The first gap of the optical superlattice −cos 2x + 2.5 cos 4x

An atom on the infinite line has H = −d²/dx² + V with V = −cos 2x + 2.5 cos 4x, of period π, in recoil units. Bound the gap between bands 1 and 2.

Bounds are rounded outwards (lower ones down, upper ones up). Percentages, and bounds on the gap for this V, come from the printed numbers.

V is even, so by Floquet theory gap n lies between the levels aₙ and bₙ that grow out of cos nx and sin nx. Here they are a₁ and b₁, of antiperiod π. Subdividing the period proves V ≥ v = −2.56, against −3.5 from the amplitudes alone.

a₁ is the lowest level among cos x, cos 3x, cos 5x, …, where
V cos x = −0.5 cos x + 0.75 cos 3x + 1.25 cos 5x
V cos 3x = 0.75 cos x − 0.5 cos 5x + 1.25 cos 7x
V cos 5x = 1.25 cos x − 0.5 cos 3x − 0.5 cos 7x + 1.25 cos 9x
Twice the mean of f(H − E)g, for f and g up to cos 5x, is the matrix

  [0.5 − E, 0.75, 1.25]
  [0.75, 9 − E, −0.5]
  [1.25, −0.5, 25 − E]

At E = 0.3669 its pivots in Gaussian elimination (exact in sign) are 0.133, 4.41 and −0.0189. As one is negative, min–max gives a₁ < 0.3669. On the omitted waves H − E ≥ q² + v − E, where q ≥ 7 is the wave number. So the Schur complement is at least the matrix minus Σ uuᵀ/(q² + v − E), with u each wave's column of couplings. For the lower bound take E = 0.3666:

omitted | u | denominator
cos 7x | (0, 1.25, −0.5) | 49 − 2.56 − 0.3666 = 46.0734
cos 9x | (0, 0, 1.25) | 81 − 2.56 − 0.3666 = 78.0734

The entries that change are
(2, 2): 8.6334 − 1.5625/46.0734 ≈ 8.59949
(2, 3): −0.5 + 0.625/46.0734 ≈ −0.48643
(3, 3): 24.6334 − 0.25/46.0734 − 1.5625/78.0734 ≈ 24.60796

The pivots become 0.133, 4.38 and 0.0124. As none is negative, a₁ ≥ 0.3666.

b₁ is the lowest level among sin x, sin 3x, sin 5x, …, where
V sin x = 0.5 sin x − 1.75 sin 3x + 1.25 sin 5x
V sin 3x = −1.75 sin x − 0.5 sin 5x + 1.25 sin 7x
V sin 5x = 1.25 sin x − 0.5 sin 3x − 0.5 sin 7x + 1.25 sin 9x
Up to sin 5x the matrix is

  [1.5 − E, −1.75, 1.25]
  [−1.75, 9 − E, −0.5]
  [1.25, −0.5, 25 − E]

At E = 1.06 its pivots are 0.440, 0.980 and −0.0191. As one is negative, b₁ < 1.06. For the lower bound take E = 1.058:

omitted | u | denominator
sin 7x | (0, 1.25, −0.5) | 49 − 2.56 − 1.058 = 45.382
sin 9x | (0, 0, 1.25) | 81 − 2.56 − 1.058 = 77.382

The entries that change are
(2, 2): 7.942 − 1.5625/45.382 ≈ 7.90757
(2, 3): −0.5 + 0.625/45.382 ≈ −0.48623
(3, 3): 23.942 − 0.25/45.382 − 1.5625/77.382 ≈ 23.91630

The pivots become 0.442, 0.979 and 0.0334. As none is negative, b₁ ≥ 1.058.

So 0.6911 ≤ b₁ − a₁ ≤ 0.6934. With other numbers of waves in each sector:

waves | a₁ | b₁ | uncertainty/gap | time
1 | [0.33, 0.51] | [0.87, 1.51] | 119% | 2 ms
2 | [0.358, 0.435] | [1.052, 1.112] | 20% | 2 ms
3 | [0.36663, 0.36685] | [1.0580, 1.0600] | 0.32% | 2 ms
4 | [0.366640, 0.366698] | [1.058175, 1.058216] | 0.014% | 2 ms
5 | [0.36664261, 0.36664265] | [1.05817682, 1.05817737] | 8.5×10⁻⁵% | 2 ms

The gap therefore lies in [0.69153417, 0.69153476]. Against b₁ ≈ 1.0581768 (from a more precise calculation), the upper bound from three waves, 1.0599588, is 0.0017820 too high and the lower one, 1.0580729, is 0.0001039 too low. Using the smallest denominator throughout would leave it 0.0001350 too low. Aronszajn's projection of V − v on the same waves leaves it 0.0000511 too low.

A band's Wannier function is centred on x = 0 if its two edges have the same parity, and on π/2 otherwise (Kohn, Zak). Certified with up to 24 waves, and rounded outwards:

band | bottom | top | centre
1 | a₀ ≥ −0.28 | a₁ ≤ 0.37 | 0
2 | b₁ ≥ 1.05 | b₂ ≤ 2.69 | 0
3 | a₂ ≥ 5.24 | a₃ ≤ 9.02 | 0

Changing one amplitude:

amplitude of cos 4x | a₁ − b₁
−2.5 | [−1.29, −1.28]
0 | [−0.997, −0.996]
1.25 | [−0.841, −0.840]
2.5 | [−0.692, −0.691]
5 | [−0.448, −0.447]
7.5 | [−0.284, −0.283]